# Bounds from the two-particle reduced Hamiltonian: 8 electrons in 6 orbitals of formic anhydride with its O3–C4 bond stretched to 1.55 Å

Formic anhydride (C₂H₂O₃, SMILES O=COC=O, with its heavy atoms numbered from the left), with its O3–C4 bond stretched from 1.36 to 1.55 Å. It lies in the xy plane. Bond lengths in Å: C4–H7 1.10. We keep 8 electrons in 6 localized RHF/6-31G orbitals, and freeze the other 30. Filled in the mean field: 1 = σ(C4–H7), 2 = p(O5), 3 = σ(O3–C4), 4 = pz(O3). Empty: 5 = σ*(O3–C4), 6 = σ*(C4–H7). Only the repulsion integrals that round to at least 30 millihartree in size are kept, and the mean field of the others is included in h.

H = Σ h_pq E_pq + ½ Σ (pq|rs) (E_pq E_rs − δ_qr E_ps), where E_pq = a†_p↑ a_q↑ + a†_p↓ a_q↓. It is defined by these rounded integrals, in units of 10 millihartree, with h_pq = h_qp and (pq|rs) = (qp|rs) = (rs|pq). Any others are zero.
h11 = −345, h22 = −297, h33 = −420, h44 = −344, h55 = −325, h66 = −248, h12 = −7, h13 = −15, h15 = 14, h16 = −36, h23 = 4, h25 = −19, h26 = −1, h35 = −14, h36 = 2, h56 = 10
(11|11) = 71, (11|22) = 31, (11|33) = 37, (11|44) = 27, (11|55) = 44, (11|66) = 64, (22|22) = 73, (22|33) = 29, (22|44) = 22, (22|55) = 38, (22|66) = 32, (33|33) = 77, (33|44) = 60, (33|55) = 63, (33|66) = 36, (44|44) = 70, (44|55) = 49, (44|66) = 26, (55|55) = 62, (55|66) = 42, (66|66) = 64
(15|15) = 3, (16|16) = 16, (25|25) = 5, (34|34) = 5, (35|35) = 17, (56|56) = 3
(11|16) = 3, (11|25) = 4, (11|26) = 3, (11|35) = −8, (11|36) = 4, (22|16) = 5, (22|25) = −11, (22|26) = −6, (22|35) = −6, (22|56) = 5, (33|13) = 3, (33|15) = −4, (33|16) = 8, (33|25) = 8, (33|35) = 11, (33|36) = −3, (33|56) = −4, (44|15) = −3, (44|16) = 4, (44|23) = 3, (44|25) = 6, (44|35) = 16, (44|36) = −3, (44|56) = −3, (55|16) = 11, (55|25) = 5, (66|25) = 3, (66|26) = 4, (66|35) = −8, (66|36) = 3
(16|35) = −4, (23|35) = 3

Proved bounds are rounded outwards, and the gaps between them come from the printed numbers. Means, estimates and other approximate numbers below are rounded one at a time, so a list of them can miss its exact total in the last digit, and one that shows as zero may just be small. The bounds and gains that are used to compare choices come from unrounded coefficients, so a proof with rounded ones can differ from them. Choices that are combined are tuned again together, so their gains do not simply add.

The aim is to bound the lowest energy E of 8 electrons from below, with a proof that diagonalizes only a two-particle matrix.

## A trial state

H is small enough to diagonalize numerically, so we use the ground state and its energy to choose a short trial state, allowing up to nine configurations and 36 determinants in all. For an upper bound, mix these configurations, where |2↑22↓0⟩ means a†_1↑ a†_1↓ a†_2↑ a†_3↑ a†_3↓ a†_4↑ a†_4↓ a†_5↓ acting on the vacuum, and so on:
φ1 = |222200⟩
φ2 = |220220⟩
φ3 = |022202⟩
φ4 = |2↑22↓0⟩ − |2↓22↑0⟩
φ5 = |↑2↑2↓↓⟩ − |↑2↓2↑↓⟩ − |↓2↑2↓↑⟩ + |↓2↓2↑↑⟩
φ6 = |22↑2↓0⟩ − |22↓2↑0⟩
φ7 = |202220⟩
φ8 = |022220⟩
The determinant |222200⟩ has the energy −2·345 − 2·297 − 2·420 − 2·344 + 71 + 73 + 77 + 70 + 4·31 + 4·37 + 4·27 + 4·29 + 4·22 + 4·60 − 2·5 = −1707. By the Slater–Condon rules, the lower triangle of ⟨φi|H + 1707|φj⟩ is
φ1: 0
φ2: 17, 189
φ3: 16, 0, 183
φ4: 6, −6, 0, 140
φ5: −16, −16, −16, 0, 832
φ6: 2, −20, 0, −20, 16, 210
φ7: 5, 0, 0, 38, 0, 0, 189
φ8: 3, 0, 3, 0, 0, 0, 0, 207
Take ψ = 50 φ1 − 5 φ2 − 4 φ3 − 2 φ4 + φ5 − φ6 − φ7 − φ8. Then ⟨ψ|H + 1707|ψ⟩ = −9017 and ⟨ψ|ψ⟩ = 2557, so E ≤ −1707 − 9017/2557 ≤ −1710.52.

## Putting every pair in the lowest pair state

Each of N particles belongs to N − 1 pairs, so H is the sum over all pairs of M/(N − 1), where M = h(1) + h(2) + (N − 1) v(1, 2) is Coleman's reduced Hamiltonian for two particles, and v is the repulsion. If M's lowest eigenvalue is m, then M − m is a sum of projectors on pair states, each of which contributes the square of an operator that removes a pair. There are N(N − 1)/2 pairs, so E ≥ N m/2.

Write s12 for the singlet pair state of orbitals 1 and 2, t12 for their triplets, and so on. The diagonal of M is 2 h_pp + (N − 1)(pp|pp) for s_pp, and h_pp + h_qq + (N − 1)((pp|qq) ± (pq|pq)) for s_pq and t_pq. All eigenvalues below include the off-diagonal elements too, and were bounded in exact arithmetic.

With N = 8 electrons, the diagonal is
s11 −193, s12 −425, s13 −506, s14 −500, s15 −341, s16 −33, s22 −83, s23 −514, s24 −487, s25 −321, s26 −321, s33 −301, s34 −309, s35 −185, s36 −416, s44 −198, s45 −326, s46 −410, s55 −216, s56 −258, s66 −48
t12 −425, t13 −506, t14 −500, t15 −383, t16 −257, t23 −514, t24 −487, t25 −391, t26 −321, t34 −379, t35 −423, t36 −416, t45 −326, t46 −410, t56 −300
Its lowest singlet and triplet eigenvalues are at least −544.41 and −547.46, so E ≥ −4·547.46 = −2189.84.

The same can be done with the 4 holes. The completely filled state has the energy −1239. Holes repel each other as electrons do, and their one-particle matrix is minus the Fock matrix of that state, h′_pq = −h_pq − Σ_r (2 (pq|rr) − (pr|rq)):
h′11 = −113, h′22 = −75, h′33 = −85, h′44 = −89, h′55 = −181, h′66 = −197, h′12 = 7, h′13 = 12, h′16 = −23, h′23 = −10, h′25 = −14, h′26 = −3, h′35 = 15, h′36 = −4, h′56 = −6

With N = 4 holes, the diagonal is
s11 −13, s12 −95, s13 −87, s14 −121, s15 −153, s16 −70, s22 69, s23 −73, s24 −98, s25 −127, s26 −176, s33 61, s34 21, s35 −26, s36 −174, s44 32, s45 −123, s46 −208, s55 −176, s56 −243, s66 −202
t12 −95, t13 −87, t14 −121, t15 −171, t16 −166, t23 −73, t24 −98, t25 −157, t26 −176, t34 −9, t35 −128, t36 −174, t45 −123, t46 −208, t56 −261
Its lowest singlet and triplet eigenvalues are at least −248.75 and −264.09, so E ≥ −1239 − 2·264.09 = −1767.18.

Holes do better, so go on with holes. The bound is still about 56.7 below the upper bound.

## Limits on how the pairs can be distributed

From now on let s12 and t12 also stand for the mean numbers of hole pairs in those states, and n1 for the mean number of holes in orbital 1. Counting pairs gives 3 n1 = 2 s11 + Σ_q (s1q + t1q), over q ≠ 1. The bound lets all 6 pairs sit in one state, which fermions can't do. None of these quantities can be negative:
- 3 − Σ s, summed over all singlet states, which is half the excess of the total spin squared over its least value.
- 1 − n_p + s_pp, 2 − n_p − n_q + 2 s_pq and 6 − 3 n_p − 3 n_q + 2 t_pq, from squaring the operators that add a pair of holes (the D condition).
- n_p − 2 s_pp, n_p + s_pq − t_pq and 3 n_p − 3 s_pq − t_pq, from squaring the operators that flip a spin in p, or move a particle from p to q without or with a spin matrix (the G condition).
Subtracting any positive multiples of them from H only lowers it, and changes only the diagonal of M and a constant. Subtracting x s_pq or x t_pq lowers that element by 3x, and subtracting x n_p lowers each element by x for each of its particles in p.

Optimizing all 103 quantities together shows that they could raise the bound to about −1729.15 (computed, not proved), and we look for a short proof that comes close to that. We add a few quantities at a time, and stop when the rest would close little of the gap to the upper bound.

## Round 1

The bound so far would be reached by about these numbers of pairs, after sharing out any under 0.1 among the rest:
t56 = 6
They imply n ≈ (0.00, 0.00, 0.00, 0.00, 2.00, 2.00), against (0.01, 0.00, 0.02, 0.00, 1.97, 1.99) in ψ. By itself a quantity can help only if it is negative for these numbers, and it can be used most heavily if it is nearly zero in ψ. Each table has a selection of the quantities not yet subtracted. Of those that are clearly negative, it has up to seven that are most negative compared with their effect on M, and any with Σ s. Of those that are clearly positive, it has the one that is smallest in ψ. The last column is what each quantity would add alone, with the best multiples (computed, not proved).

| quantity | for these numbers | in ψ | gain |
| --- | --- | --- | --- |
| 3 − Σ s | 3.00 | 0.00 | 0.0 |
| 1 − n5 + s55 | −1.00 | 0.01 | 33.5 |
| 1 − n6 + s66 | −1.00 | 0.01 | 20.2 |
| 2 − n5 − n6 + 2 s56 | −2.00 | 0.00 | 5.3 |
| n5 + s56 − t56 | −4.00 | 0.01 | 10.4 |
| n6 + s56 − t56 | −4.00 | 0.03 | 10.3 |

Optimizing these together, and leaving out those that add little, leads us to subtract
31.5(1 − n5 + s55) + 1.7(n5 + s56 − t56)

This leaves the constant 31.5 to pay, and the diagonal of M becomes
s11 −13, s12 −95, s13 −87, s14 −121, s15 −123.2, s16 −70, s22 69, s23 −73, s24 −98, s25 −97.2, s26 −176, s33 61, s34 21, s35 3.8, s36 −174, s44 32, s45 −93.2, s46 −208, s55 −210.9, s56 −218.3, s66 −202
t12 −95, t13 −87, t14 −121, t15 −141.2, t16 −166, t23 −73, t24 −98, t25 −127.2, t26 −176, t34 −9, t35 −98.2, t36 −174, t45 −93.2, t46 −208, t56 −226.1
Its lowest singlet and triplet eigenvalues are at least −230.23 and −230.24, so E ≥ −1239 − 2·230.24 − 31.5 = −1730.98.

## Where the slack is

As we saw, all the quantities together give about −1729.15. They only change the diagonal of M. The full D, Q and G conditions, whose squares also mix different orbitals, would give about −1710.85 with the same limit on the spin (both computed, not proved).

The lower bound is at most 20.46 below the upper bound. Evaluating each nonnegative part in ψ shows where that slack lies.

| part | slack |
| --- | --- |
| 31.5(1 − n5 + s55) | 0.33 |
| 1.7(n5 + s56 − t56) | 0.02 |
| the pairs above the lowest eigenvalue of M | 20.10 |
| rounding of the total and of the rows above | 0.01 |

## Result

So −1730.98 ≤ E ≤ −1710.52 is proved for this Hamiltonian. The window is 20.46 wide (about 205 millihartree). Diagonalizing in floating point gives E ≈ −1710.77, which isn't part of the proof.

# The same method for 8 electrons in 6 orbitals of formic anhydride with its O3–C4 bond stretched to 2.05 Å

Formic anhydride (C₂H₂O₃, SMILES O=COC=O, with its heavy atoms numbered from the left), with its O3–C4 bond stretched from 1.36 to 2.05 Å. It lies in the xy plane. Bond lengths in Å: C4–O5 1.18; C4–H7 1.10. We keep 8 electrons in 6 localized RHF/6-31G orbitals, and freeze the other 30. Filled in the mean field: 1 = σ(C4–H7), 2 = π(C4–O5), 3 = σ(O3–C4), 4 = pz(O3). Empty: 5 = σ*(O3–C4–O5), 6 = σ*(C4–H7). Only the repulsion integrals that round to at least 30 millihartree in size are kept, and the mean field of the others is included in h.

H = Σ h_pq E_pq + ½ Σ (pq|rs) (E_pq E_rs − δ_qr E_ps), where E_pq = a†_p↑ a_q↑ + a†_p↓ a_q↓. It is defined by these rounded integrals, in units of 10 millihartree, with h_pq = h_qp and (pq|rs) = (qp|rs) = (rs|pq). Any others are zero.
h11 = −329, h22 = −289, h33 = −359, h44 = −317, h55 = −299, h66 = −230, h12 = −5, h13 = −8, h15 = 6, h16 = −24, h23 = 10, h25 = −21, h35 = −12, h36 = 5, h56 = 17
(11|11) = 70, (11|22) = 32, (11|33) = 30, (11|44) = 22, (11|55) = 43, (11|66) = 64, (22|22) = 69, (22|33) = 26, (22|44) = 20, (22|55) = 42, (22|66) = 31, (33|33) = 67, (33|44) = 58, (33|55) = 46, (33|66) = 29, (44|44) = 70, (44|55) = 37, (44|66) = 22, (55|55) = 53, (55|66) = 40, (66|66) = 64
(15|15) = 4, (16|16) = 15, (25|25) = 10, (34|34) = 5, (35|35) = 12, (56|56) = 3
(11|16) = 4, (11|23) = −3, (11|25) = 6, (11|35) = −9, (11|36) = 4, (22|16) = 6, (22|25) = −13, (22|35) = −7, (22|56) = 4, (33|13) = 3, (33|15) = −3, (33|16) = 5, (33|25) = 7, (33|35) = 13, (33|36) = −4, (33|56) = −4, (44|23) = 3, (44|25) = 6, (44|35) = 16, (44|36) = −4, (44|56) = −4, (55|16) = 10, (55|25) = 5, (55|35) = −3, (66|16) = −3, (66|23) = −3, (66|25) = 5, (66|35) = −7, (66|36) = 4
(16|35) = −3, (23|35) = 3, (35|36) = −3

The aim is to bound the lowest energy E of 8 electrons from below, with a proof that diagonalizes only a two-particle matrix.

## A trial state

H is small enough to diagonalize numerically, so we use the ground state and its energy to choose a short trial state, allowing up to nine configurations and 36 determinants in all. For an upper bound, mix these configurations, where |2202↑↓⟩ means a†_1↑ a†_1↓ a†_2↑ a†_2↓ a†_4↑ a†_4↓ a†_5↑ a†_6↓ acting on the vacuum, and so on:
φ1 = |222200⟩
φ2 = |022202⟩
φ3 = |220220⟩
φ4 = |202220⟩
φ5 = |2202↑↓⟩ − |2202↓↑⟩
φ6 = |22↑2↓0⟩ − |22↓2↑0⟩
φ7 = |↑2↑2↓↓⟩ − |↑2↓2↑↓⟩ − |↓2↑2↓↑⟩ + |↓2↓2↑↑⟩
φ8 = |↑2220↓⟩ − |↓2220↑⟩
φ9 = |2↑↓220⟩ − |2↓↑220⟩
The determinant |222200⟩ has the energy −2·329 − 2·289 − 2·359 − 2·317 + 70 + 69 + 67 + 70 + 4·32 + 4·30 + 4·22 + 4·26 + 4·20 + 4·58 − 2·5 = −1570. By the Slater–Condon rules, the lower triangle of ⟨φi|H + 1570|φj⟩ is
φ1: 0
φ2: 15, 184
φ3: 12, 0, 120
φ4: 10, 0, 0, 124
φ5: −6, 0, 34, 0, 336
φ6: 2, 0, −30, 0, 10, 116
φ7: −12, −12, −12, 0, 16, 28, 642
φ8: 4, −10, 0, 0, 0, −12, 12, 208
φ9: 0, 0, 20, 20, 0, 8, 0, 0, 160
Take ψ = 100 φ1 − 8 φ2 − 12 φ3 − 8 φ4 + 3 φ5 − 6 φ6 + 2 φ7 − 3 φ8 + 3 φ9. Then ⟨ψ|H + 1570|ψ⟩ = −42320 and ⟨ψ|ψ⟩ = 10414, so E ≤ −1570 − 42320/10414 ≤ −1574.06.

## Putting every pair in the lowest pair state

All eigenvalues below include the off-diagonal elements too, and were bounded in exact arithmetic.

With N = 8 electrons, the diagonal is
s11 −168, s12 −394, s13 −478, s14 −492, s15 −299, s16 −6, s22 −95, s23 −466, s24 −466, s25 −224, s26 −302, s33 −249, s34 −235, s35 −252, s36 −386, s44 −144, s45 −357, s46 −393, s55 −227, s56 −228, s66 −12
t12 −394, t13 −478, t14 −492, t15 −355, t16 −216, t23 −466, t24 −466, t25 −364, t26 −302, t34 −305, t35 −420, t36 −386, t45 −357, t46 −393, t56 −270
Its lowest singlet and triplet eigenvalues are at least −513.13 and −520.12, so E ≥ −4·520.12 = −2080.48.

The same can be done with the 4 holes. The completely filled state has the energy −1183. Holes repel each other as electrons do, and their one-particle matrix is minus the Fock matrix of that state, h′_pq = −h_pq − Σ_r (2 (pq|rr) − (pr|rq)):
h′11 = −104, h′22 = −72, h′33 = −69, h′44 = −66, h′55 = −141, h′66 = −188, h′12 = 5, h′13 = 5, h′16 = −19, h′23 = −4, h′25 = −16, h′35 = 16, h′36 = −5, h′56 = −12

With N = 4 holes, the diagonal is
s11 2, s12 −80, s13 −83, s14 −104, s15 −104, s16 −55, s22 63, s23 −63, s24 −78, s25 −57, s26 −167, s33 63, s34 54, s35 −36, s36 −170, s44 78, s45 −96, s46 −188, s55 −123, s56 −200, s66 −184
t12 −80, t13 −83, t14 −104, t15 −128, t16 −145, t23 −63, t24 −78, t25 −117, t26 −167, t34 24, t35 −108, t36 −170, t45 −96, t46 −188, t56 −218
Its lowest singlet and triplet eigenvalues are at least −219.47 and −220.35, so E ≥ −1183 − 2·220.35 = −1623.7.

Holes do better, so go on with holes. The bound is still about 49.6 below the upper bound.

## Limits on how the pairs can be distributed

From now on let s12 and t12 also stand for the mean numbers of hole pairs in those states, and n1 for the mean number of holes in orbital 1. Counting pairs gives 3 n1 = 2 s11 + Σ_q (s1q + t1q), over q ≠ 1. None of these quantities can be negative:
- 3 − Σ s, summed over all singlet states, which is half the excess of the total spin squared over its least value.
- 1 − n_p + s_pp, 2 − n_p − n_q + 2 s_pq and 6 − 3 n_p − 3 n_q + 2 t_pq, from squaring the operators that add a pair of holes (the D condition).
- n_p − 2 s_pp, n_p + s_pq − t_pq and 3 n_p − 3 s_pq − t_pq, from squaring the operators that flip a spin in p, or move a particle from p to q without or with a spin matrix (the G condition).
Subtracting x s_pq or x t_pq lowers that element by 3x, and subtracting x n_p lowers each element by x for each of its particles in p.

Optimizing all 103 quantities together shows that they could raise the bound to about −1599.97 (computed, not proved), and we look for a short proof that comes close to that.

## Round 1

The bound so far would be reached by about these numbers of pairs, after sharing out any under 0.1 among the rest:
t56 = 6
They imply n ≈ (0.00, 0.00, 0.00, 0.00, 2.00, 2.00), against (0.02, 0.01, 0.04, 0.00, 1.95, 1.98) in ψ. The last column is what each quantity would add alone, with the best multiples (computed, not proved).

| quantity | for these numbers | in ψ | gain |
| --- | --- | --- | --- |
| 3 − Σ s | 3.00 | 0.00 | 0.0 |
| 1 − n5 + s55 | −1.00 | 0.02 | 1.6 |
| 1 − n6 + s66 | −1.00 | 0.01 | 0.9 |
| 2 − n5 − n6 + 2 s56 | −2.00 | 0.00 | 0.6 |
| n5 + s56 − t56 | −4.00 | 0.02 | 0.9 |
| n6 + s56 − t56 | −4.00 | 0.05 | 0.7 |

Optimizing these together, and leaving out those that add little, leads us to subtract
6.4(3 − Σ s) + 18.9(1 − n5 + s55) + 2.6(n5 + s56 − t56)

This leaves the constant 38.1 to pay, and the diagonal of M becomes
s11 21.2, s12 −60.8, s13 −63.8, s14 −84.8, s15 −68.5, s16 −35.8, s22 82.2, s23 −43.8, s24 −58.8, s25 −21.5, s26 −147.8, s33 82.2, s34 73.2, s35 −0.5, s36 −150.8, s44 97.2, s45 −60.5, s46 −168.8, s55 −127.9, s56 −172.3, s66 −164.8
t12 −80, t13 −83, t14 −104, t15 −111.7, t16 −145, t23 −63, t24 −78, t25 −100.7, t26 −167, t34 24, t35 −91.7, t36 −170, t45 −79.7, t46 −188, t56 −193.9
Its lowest singlet and triplet eigenvalues are at least −196.98 and −196.97, so E ≥ −1183 − 2·196.98 − 38.1 = −1615.06.

## Round 2

The bound so far would be reached by about these numbers of pairs, after sharing out any under 0.1 among the rest:
s56 = 1.06, s66 = 1.92, t46 = 0.86, t56 = 2.16
They imply n ≈ (0.00, 0.00, 0.00, 0.29, 1.07, 2.64).

| quantity | for these numbers | in ψ | gain |
| --- | --- | --- | --- |
| n4 − 2 s44 | 0.29 | 0.00 | 0.0 |
| n6 − 2 s66 | −1.20 | 0.00 | 4.1 |
| 6 − 3 n1 − 3 n6 + 2 t16 | −1.92 | 0.01 | 12.3 |
| 6 − 3 n2 − 3 n6 + 2 t26 | −1.92 | 0.05 | 8.5 |
| 6 − 3 n3 − 3 n6 + 2 t36 | −1.92 | 0.04 | 6.6 |
| 2 − n4 − n6 + 2 s46 | −0.93 | 0.02 | 2.8 |
| 6 − 3 n4 − 3 n6 + 2 t46 | −1.06 | 0.05 | 2.6 |
| 3 n5 − 3 s56 − t56 | −2.12 | 0.04 | 13.3 |

Optimizing these together with the ones subtracted earlier, and leaving out those that add little, leads us to subtract, in all,
23.3(1 − n5 + s55) + 6.9(6 − 3 n1 − 3 n6 + 2 t16) + 1.4(3 n5 − 3 s56 − t56)

This leaves the constant 64.7 to pay, and the diagonal of M becomes
s11 43.4, s12 −59.3, s13 −62.3, s14 −83.3, s15 −64.2, s16 −13.6, s22 63, s23 −63, s24 −78, s25 −37.9, s26 −146.3, s33 63, s34 54, s35 −16.9, s36 −149.3, s44 78, s45 −76.9, s46 −167.3, s55 −154.7, s56 −147.6, s66 −142.6
t12 −59.3, t13 −62.3, t14 −83.3, t15 −88.2, t16 −145, t23 −63, t24 −78, t25 −97.9, t26 −146.3, t34 24, t35 −88.9, t36 −149.3, t45 −76.9, t46 −167.3, t56 −174
Its lowest singlet and triplet eigenvalues are at least −177 and −177, so E ≥ −1183 − 2·177 − 64.7 = −1601.7.

## Where the slack is

As we saw, all the quantities together give about −1599.97. They only change the diagonal of M. The full D, Q and G conditions, whose squares also mix different orbitals, would give about −1574.54 with the same limit on the spin (both computed, not proved).

The lower bound is at most 27.64 below the upper bound.

| part | slack |
| --- | --- |
| 23.3(1 − n5 + s55) | 0.51 |
| 6.9(6 − 3 n1 − 3 n6 + 2 t16) | 0.04 |
| 1.4(3 n5 − 3 s56 − t56) | 0.06 |
| the pairs above the lowest eigenvalue of M | 27.03 |

## Result

So −1601.70 ≤ E ≤ −1574.06 is proved for this Hamiltonian. The window is 27.64 wide (about 276 millihartree). Diagonalizing in floating point gives E ≈ −1574.36, which isn't part of the proof.

# The same method for 8 electrons in 6 orbitals of formic anhydride with its O3–C4 bond stretched to 2.85 Å

Formic anhydride (C₂H₂O₃, SMILES O=COC=O, with its heavy atoms numbered from the left), with its O3–C4 bond stretched from 1.36 to 2.85 Å. It lies in the xy plane. Bond lengths in Å: C4–O5 1.18; C4–H7 1.10. We keep 8 electrons in 6 localized RHF/6-31G orbitals, and freeze the other 30. Filled in the mean field: 1 = σ(C4–H7), 2 = π(C4–O5), 3 = σ(O3–C4), 4 = pz(O3). Empty: 5 = σ*(O3–C4–O5), 6 = σ*(C4–H7). Only the repulsion integrals that round to at least 30 millihartree in size are kept, and the mean field of the others is included in h.

H = Σ h_pq E_pq + ½ Σ (pq|rs) (E_pq E_rs − δ_qr E_ps), where E_pq = a†_p↑ a_q↑ + a†_p↓ a_q↓. It is defined by these rounded integrals, in units of 10 millihartree, with h_pq = h_qp and (pq|rs) = (qp|rs) = (rs|pq). Any others are zero.
h11 = −313, h22 = −277, h33 = −303, h44 = −288, h55 = −263, h66 = −214, h12 = −4, h16 = −16, h23 = 14, h25 = −20, h35 = −10, h36 = 7, h56 = 18
(11|11) = 69, (11|22) = 35, (11|33) = 23, (11|44) = 17, (11|55) = 45, (11|66) = 63, (22|22) = 64, (22|33) = 21, (22|44) = 16, (22|55) = 47, (22|66) = 32, (33|33) = 61, (33|44) = 57, (33|55) = 31, (33|66) = 22, (44|44) = 69, (44|55) = 25, (44|66) = 17, (55|55) = 50, (55|66) = 39, (66|66) = 64
(15|15) = 5, (16|16) = 15, (25|25) = 13, (34|34) = 3, (35|35) = 9, (56|56) = 3
(11|16) = 4, (11|23) = −4, (11|25) = 8, (11|35) = −9, (11|36) = 5, (22|16) = 6, (22|25) = −12, (22|35) = −9, (22|56) = 3, (33|25) = 5, (33|35) = 13, (33|36) = −5, (33|56) = −3, (44|25) = 4, (44|35) = 15, (44|36) = −6, (44|56) = −3, (55|16) = 10, (55|35) = −7, (66|13) = −3, (66|16) = −4, (66|23) = −3, (66|25) = 6, (66|35) = −7, (66|36) = 5
(15|56) = 3, (16|25) = 3, (16|35) = −3, (23|25) = −3, (35|36) = −3

The aim is to bound the lowest energy E of 8 electrons from below, with a proof that diagonalizes only a two-particle matrix.

## A trial state

H is small enough to diagonalize numerically, so we use the ground state and its energy to choose a short trial state, allowing up to nine configurations and 36 determinants in all. For an upper bound, mix these configurations, where |2202↑↓⟩ means a†_1↑ a†_1↓ a†_2↑ a†_2↓ a†_4↑ a†_4↓ a†_5↑ a†_6↓ acting on the vacuum, and so on:
φ1 = |222200⟩
φ2 = |202220⟩
φ3 = |022202⟩
φ4 = |220220⟩
φ5 = |2202↑↓⟩ − |2202↓↑⟩
φ6 = |22↑2↓0⟩ − |22↓2↑0⟩
φ7 = |↑2↑2↓↓⟩ − |↑2↓2↑↓⟩ − |↓2↑2↓↑⟩ + |↓2↓2↑↑⟩
φ8 = |022220⟩
φ9 = |↑↑22↓↓⟩ − |↑↓22↑↓⟩ − |↓↑22↓↑⟩ + |↓↓22↑↑⟩
The determinant |222200⟩ has the energy −2·313 − 2·277 − 2·303 − 2·288 + 69 + 64 + 61 + 69 + 4·35 + 4·23 + 4·17 + 4·21 + 4·16 + 4·57 − 2·3 = −1429. By the Slater–Condon rules, the lower triangle of ⟨φi|H + 1429|φj⟩ is
φ1: 0
φ2: 13, 102
φ3: 15, 0, 177
φ4: 9, 0, 0, 103
φ5: −6, 0, 0, 36, 274
φ6: 0, 6, 0, −40, 10, 72
φ7: −12, 0, −12, −12, 6, 34, 528
φ8: 5, 0, 3, 0, 0, 0, 0, 149
φ9: 12, 12, 12, 0, 0, 0, −28, 0, 608
Take ψ = 50 φ1 − 6 φ2 − 4 φ3 − 6 φ4 + 2 φ5 − 3 φ6 + φ7 − 2 φ8 − φ9. Then ⟨ψ|H + 1429|ψ⟩ = −11916 and ⟨ψ|ψ⟩ = 2626, so E ≤ −1429 − 11916/2626 ≤ −1433.53.

## Putting every pair in the lowest pair state

All eigenvalues below include the off-diagonal elements too, and were bounded in exact arithmetic.

With N = 8 electrons, the diagonal is
s11 −143, s12 −345, s13 −455, s14 −482, s15 −226, s16 19, s22 −106, s23 −433, s24 −453, s25 −120, s26 −267, s33 −179, s34 −171, s35 −286, s36 −363, s44 −93, s45 −376, s46 −383, s55 −176, s56 −183, s66 20
t12 −345, t13 −455, t14 −482, t15 −296, t16 −191, t23 −433, t24 −453, t25 −302, t26 −267, t34 −213, t35 −412, t36 −363, t45 −376, t46 −383, t56 −225
Its lowest singlet and triplet eigenvalues are at least −485.59 and −497.39, so E ≥ −4·497.39 = −1989.56.

The same can be done with the 4 holes. The completely filled state has the energy −1075. Holes repel each other as electrons do, and their one-particle matrix is minus the Fock matrix of that state, h′_pq = −h_pq − Σ_r (2 (pq|rr) − (pr|rq)):
h′11 = −102, h′22 = −76, h′33 = −54, h′44 = −42, h′55 = −131, h′66 = −178, h′12 = 4, h′13 = 6, h′16 = −13, h′25 = −14, h′35 = 21, h′36 = −5, h′56 = −15

With N = 4 holes, the diagonal is
s11 3, s12 −73, s13 −87, s14 −93, s15 −83, s16 −46, s22 40, s23 −67, s24 −70, s25 −27, s26 −158, s33 75, s34 84, s35 −65, s36 −166, s44 123, s45 −98, s46 −169, s55 −112, s56 −183, s66 −164
t12 −73, t13 −87, t14 −93, t15 −113, t16 −136, t23 −67, t24 −70, t25 −105, t26 −158, t34 66, t35 −119, t36 −166, t45 −98, t46 −169, t56 −201
Its lowest singlet and triplet eigenvalues are at least −209.91 and −203.43, so E ≥ −1075 − 2·209.91 = −1494.82.

Holes do better, so go on with holes. The bound is still about 61.3 below the upper bound.

## Limits on how the pairs can be distributed

From now on let s12 and t12 also stand for the mean numbers of hole pairs in those states, and n1 for the mean number of holes in orbital 1. Counting pairs gives 3 n1 = 2 s11 + Σ_q (s1q + t1q), over q ≠ 1. None of these quantities can be negative:
- 3 − Σ s, summed over all singlet states, which is half the excess of the total spin squared over its least value.
- 1 − n_p + s_pp, 2 − n_p − n_q + 2 s_pq and 6 − 3 n_p − 3 n_q + 2 t_pq, from squaring the operators that add a pair of holes (the D condition).
- n_p − 2 s_pp, n_p + s_pq − t_pq and 3 n_p − 3 s_pq − t_pq, from squaring the operators that flip a spin in p, or move a particle from p to q without or with a spin matrix (the G condition).
Subtracting x s_pq or x t_pq lowers that element by 3x, and subtracting x n_p lowers each element by x for each of its particles in p.

Optimizing all 103 quantities together shows that they could raise the bound to about −1468.39 (computed, not proved), and we look for a short proof that comes close to that.

## Round 1

The bound so far would be reached by about these numbers of pairs, after sharing out any under 0.1 among the rest:
s11 = 0.11, s15 = 0.13, s36 = 0.36, s56 = 3.22, s66 = 2.18
They imply n ≈ (0.12, 0.00, 0.12, 0.00, 1.12, 2.65), against (0.02, 0.03, 0.04, 0.00, 1.93, 1.98) in ψ. That puts more than two holes in orbital 6. The last column is what each quantity would add alone, with the best multiples (computed, not proved).

| quantity | for these numbers | in ψ | gain |
| --- | --- | --- | --- |
| 3 − Σ s | −3.00 | 0.00 | 6.5 |
| n6 − 2 s66 | −1.71 | 0.01 | 2.9 |
| 6 − 3 n1 − 3 n6 + 2 t16 | −2.29 | 0.01 | 10.5 |
| 6 − 3 n2 − 3 n6 + 2 t26 | −1.94 | 0.05 | 7.3 |
| 6 − 3 n3 − 3 n6 + 2 t36 | −2.30 | 0.04 | 8.0 |
| n3 + s36 − t36 | 0.48 | 0.00 | 0.0 |
| 6 − 3 n5 − 3 n6 + 2 t56 | −5.29 | 0.00 | 6.0 |
| 3 n5 − 3 s56 − t56 | −6.31 | 0.04 | 12.7 |

Optimizing these together, and leaving out those that add little, leads us to subtract
2.8(3 n5 − 3 s56 − t56)

This leaves the constant 0 to pay, and the diagonal of M becomes
s11 3, s12 −73, s13 −87, s14 −93, s15 −91.4, s16 −46, s22 40, s23 −67, s24 −70, s25 −35.4, s26 −158, s33 75, s34 84, s35 −73.4, s36 −166, s44 123, s45 −106.4, s46 −169, s55 −128.8, s56 −166.2, s66 −164
t12 −73, t13 −87, t14 −93, t15 −121.4, t16 −136, t23 −67, t24 −70, t25 −113.4, t26 −158, t34 66, t35 −127.4, t36 −166, t45 −106.4, t46 −169, t56 −201
Its lowest singlet and triplet eigenvalues are at least −203.52 and −203.55, so E ≥ −1075 − 2·203.55 = −1482.1.

## Round 2

The bound so far would be reached by about these numbers of pairs, after sharing out any under 0.1 among the rest:
t56 = 6
They imply n ≈ (0.00, 0.00, 0.00, 0.00, 2.00, 2.00).

| quantity | for these numbers | in ψ | gain |
| --- | --- | --- | --- |
| 3 − Σ s | 3.00 | 0.00 | 0.0 |
| 1 − n5 + s55 | −1.00 | 0.03 | 4.6 |
| 1 − n6 + s66 | −1.00 | 0.01 | 3.0 |
| 2 − n5 − n6 + 2 s56 | −2.00 | 0.01 | 10.4 |
| n5 + s56 − t56 | −4.00 | 0.02 | 8.4 |
| n6 + s56 − t56 | −4.00 | 0.07 | 4.7 |

Optimizing these together with the ones subtracted earlier, and leaving out those that add little, leads us to subtract, in all,
3.2(3 − Σ s) + 6(n5 + s56 − t56) + 8.5(3 n5 − 3 s56 − t56)

This leaves the constant 9.6 to pay, and the diagonal of M becomes
s11 12.6, s12 −63.4, s13 −77.4, s14 −83.4, s15 −104.9, s16 −36.4, s22 49.6, s23 −57.4, s24 −60.4, s25 −48.9, s26 −148.4, s33 84.6, s34 93.6, s35 −86.9, s36 −156.4, s44 132.6, s45 −119.9, s46 −159.4, s55 −165.4, s56 −146.4, s66 −154.4
t12 −73, t13 −87, t14 −93, t15 −144.5, t16 −136, t23 −67, t24 −70, t25 −136.5, t26 −158, t34 66, t35 −150.5, t36 −166, t45 −129.5, t46 −169, t56 −189
Its lowest singlet and triplet eigenvalues are at least −193.14 and −193.12, so E ≥ −1075 − 2·193.14 − 9.6 = −1470.88.

## Where the slack is

As we saw, all the quantities together give about −1468.39. They only change the diagonal of M. The full D, Q and G conditions, whose squares also mix different orbitals, would give about −1434.46 with the same limit on the spin (both computed, not proved).

The lower bound is at most 37.35 below the upper bound.

| part | slack |
| --- | --- |
| 3.2(3 − Σ s) | 0.00 |
| 6(n5 + s56 − t56) | 0.12 |
| 8.5(3 n5 − 3 s56 − t56) | 0.35 |
| the pairs above the lowest eigenvalue of M | 36.87 |
| rounding of the total and of the rows above | 0.01 |

## Result

So −1470.88 ≤ E ≤ −1433.53 is proved for this Hamiltonian. The window is 37.35 wide (about 374 millihartree). Diagonalizing in floating point gives E ≈ −1434.08, which isn't part of the proof.